How low can the lattice energy of rigid-ion CsNaCl₂ be, over all crystal structures?

Ions are modelled as classical hard spheres with central point charges: Cs⁺ of radius 1.7 Å, Na⁺ of radius 1 Å and Cl⁻ of radius 1.8 Å. Two ions that don't overlap have the energy Z_i Z_j/r, with r in Å, so the unit is e²/(4πε₀ Å), about 14.4 eV. The radii only define a model, which needn't reproduce a real compound. Bound E₀, the infimum of the Ewald energy per formula unit over all periodic arrangements with the composition CsNaCl₂, at any density and with any cell.

Bounds are rounded outwards (lower ones down, upper ones up), and the separate crystals' energies up. Gaps come from the printed bounds, as does the final percentage saved, which is rounded up.

Onsager spreads each charge over its ion's surface. By Newton's theorem no pair energy changes, and the total with the self-energies Z²/(2R) is a nonnegative field energy. So E₀ ≥ −(1/1.7 + 1/1 + 2/1.8)/2 ≈ −(0.5882 + 1 + 1.1111)/2 ≥ −1.350. Shells of like sign may overlap, since that only lowers their repulsion. So the cations' shells can grow by δ if the anions' shrink by δ. The best δ solves 1/(1.7 + δ)² + 1/(1 + δ)² = 2/(1.8 − δ)², and δ = 0.28 gives E₀ ≥ −(1/1.98 + 1/1.28 + 2/1.52)/2 ≈ −(0.5051 + 0.7813 + 1.3158)/2 ≥ −1.302.

The contact distances are Cs–Cs 3.4, Cs–Na 2.7, Cs–Cl 3.5, Na–Na 2, Na–Cl 2.8, Cl–Cl 3.6, and the radius ratios are 0.94 and 0.56. Each structure type (or its antitype) below has its free parameters tuned within a range and is shrunk until ions touch. Only the nearest shells are listed.
type | Cl around Cs | Cl around Na | touching, to 0.5% | volume (Å³) | E, at most
α-NaFeO₂ (c/a = 5.33) | 6 at 3.50, 2 at 5.14 | 6 at 2.81, 6 at 5.13 | Cs–Cl, Na–Cl | 121 | −1.0807
chalcopyrite (c/a = 1.5) | 4 at 3.50, 4 at 5.00 | 4 at 2.80, 4 at 5.42 | Cs–Cl, Na–Cl | 178 | −1.0539
γ-LiFeO₂ (c/a = 1.81) | 6 at 3.50–3.51, 8 at 5.67 | 2 at 2.80, 4 at 3.50 | Cs–Cl, Na–Cl | 153 | −1.0490
The first is R-3m (hexagonal axes) with a = 4.286 and c/a = 5.33, Cs at (0, 0, 0), Na at (0, 0, 1/2), Cl at (0, 0, 0.225). Separate crystals, CsCl (CsCl type, −0.5036) + NaCl (rock salt type, −0.6241), give −1.1277, which is lower.
The α-NaFeO₂ type lies 0.2213 above the better smearing bound. No shells overlap in it, so all of that is field energy.

More generally, replace each pair energy by a smooth h_ij(r) that is no larger beyond contact. If the matrix of Fourier transforms ĥ_ij(k) is positive semidefinite, the sum of h over all pairs and self-pairs is a sum of squares over k, so E₀ ≥ −[h_CsCs(0) + h_NaNa(0) + 2h_ClCl(0)]/2. A semidefinite program takes h_ij as a Gaussian-smoothed pair energy plus a polynomial in r² times a Gaussian, and interval arithmetic verifies it. Its dual is the relaxed optimum, a set of neighbour shells (uncertified, and counted only above 0.02 neighbours) that no crystal need have. Gaps are relative to the best lattice energy found.
method | Cl touching Cs | Cl touching Na | h_CsCs(0), h_NaNa(0), h_ClCl(0) | lower bound | gap | seconds (per Gaussian width)
ionic radii | – | – | 0.588, 1.000, 0.556 | −1.350 | 20% | –
shifted radii | – | – | 0.5051, 0.7813, 0.6579 | −1.302 | 15% | –
degree 3 | 7.23 | 10.2 | 0.4769, 0.7011, 0.6078 | −1.1968 | 6.1% | 0.4
degree 7 | 6.08 | 8.9 | 0.45354, 0.69309, 0.59253 | −1.1659 | 3.4% | 0.6
degree 15 | 5.96 | 8.71 | 0.45177, 0.69341, 0.59052 | −1.1632 | 3.1% | 1.2
degree 23 | 5.97 | 8.71 | 0.4518, 0.6933, 0.5905 | −1.1631 | 3.1% | 2.3
So −1.1631 ≤ E₀ ≤ −1.1277.

nearest shells | relaxed optimum | α-NaFeO₂ type
Cs around Cs | 5.24 at 6.79, 9.99 at 8.22 | 6 at 4.29, 6 at 7.42
Na around Cs | 6.52 at 4.22, 6.42 at 5.98 | 6 at 4.54, 6 at 6.24
Cl around Cs | 5.97 at 3.50, 16.4 at 6.29 | 6 at 3.50, 2 at 5.14
Na around Na | 6.13 at 3.34, 11.6 at 5.19 | 6 at 4.29, 6 at 7.42
Cl around Na | 8.71 at 2.80, 24.4 at 5.45 | 6 at 2.81, 6 at 5.13
Cl around Cl | 10.6 at 3.93, 10.5 at 5.72 | 3 at 3.64, 6 at 4.29
Without the hard cores between like charges, the gap grows by less than a hundredth of itself.

So forming CsNaCl₂ from the separate crystals above can save at most 3.2% of their lattice energy.